Three charged spinless bosons on a sphere around a monopole

Three charged spinless bosons move on a continuous sphere of radius R = 0.5 bohr, pierced evenly by four flux quanta (all Landau levels, no Zeeman term). In units of R and ħ²/mR², and with kinetic momenta π, H = Σ½πᵢ² + ΣV over three pairs, with V = 0.5/r along the chord r. E is the lowest level with L = 0.

Bounds are rounded outwards (lower ones down, upper ones up). Gaps come from the printed numbers.

Shells l = 2, 3, 4, 5, … have energies 1, 4, 8, 13, … This symmetry first occurs in the configuration (2)³, and has 1, 1, 1, 1, 1, 1, 1, … multiplets at kinetic energies 3, 9, 10, 13, 16, 17, 18, … So r ≤ 2 gives E ≥ 3 + 3 × 0.25 = 3.75.

In Legendre polynomials 1/r = ΣPₖ and r = 4/3 − (4/5)P₁ − (4/21)P₂ − (4/45)P₃ − (4/77)P₄ − … By exchange symmetry and angular momentum J, that state and the first of some other symmetries have these numbers of pairs.
pair | J | ⟨1/r⟩ = ⟨P₀⟩ + ⟨P₁⟩ + … | ⟨r⟩ | L = 0 | L = 2 | L = 3 | L = 4
(2)², symmetric | 0 | 1 − 2/3 + 2/7 − 1/14 + 1/126 = 5/9 | 20/11 | 0 | 7/5 | 0 | 0
(2)², symmetric | 2 | 1 − 1/3 − 3/49 + 2/49 + 1/441 = 286/441 | 2600/1617 | 3 | 4/7 | 15/7 | 11/7
(2)², symmetric | 4 | 1 + 4/9 + 4/49 + 1/196 + 1/15876 ≈ 1.5312 | 0.96177 | 0 | 36/35 | 6/7 | 10/7
For L = 0, first order is 3 + 0.5 × (1.9456), so E ≤ 3.973. Bazley's V ≥ Π(ΠV⁻¹Π)⁻¹Π, with Π projecting on this configuration, puts 1/⟨r⟩ for ⟨1/r⟩, giving 3 + 0.5 × (1.8658) ≈ 3.933. The untouched levels start at 9, so E ≥ 3.932.

Projecting V + c on all products under a kinetic cut leaves the others above cut − 3c. For example 1/(V + 14) ≈ 0.0691 − 0.00213P₁ − 0.00196P₂ − 0.00182P₃ − … Against Rayleigh–Ritz there, relative to the Coulomb shift 0.971:
cut | multiplets | c | lower | upper | gap | time
16 | 4 | 4 | 3.97112 | 3.97155 | 0.044% | 30 ms
27 | 10 | 7.6 | 3.971376 | 3.971457 | 0.0083% | 80 ms
46 | 24 | 14 | 3.971425 | 3.971440 | 0.0015% | 1.3 s
At the last cut c = 0 would give 3.971231. Altogether 3.971425 ≤ E ≤ 3.971440. In the trial state's main configurations, the projected (and trial) state has weight 1.000 (1.000) in (2)³, and its pairs average P₁ ≈ −0.337 (−0.337), P₂ ≈ −0.062 (−0.062) and P₃ ≈ 0.044 (0.044).

The same method encloses those other symmetries' lowest levels.
symmetry | first in | first order | lowest level | against E
L = 2 | (2)³ | 3 + 0.5 × (0.7778 + 0.3706 + 1.5749) ≈ 4.362 | [4.282, 4.301] | 0.310560 to 0.329575 above
L = 3 | (2)³ | 3 + 0.5 × (1.3897 + 1.3125) ≈ 4.351 | [4.277, 4.292] | 0.305560 to 0.320575 above
L = 4 | (2)³ | 3 + 0.5 × (1.0191 + 2.1874) ≈ 4.603 | [4.501, 4.528] | 0.529560 to 0.556575 above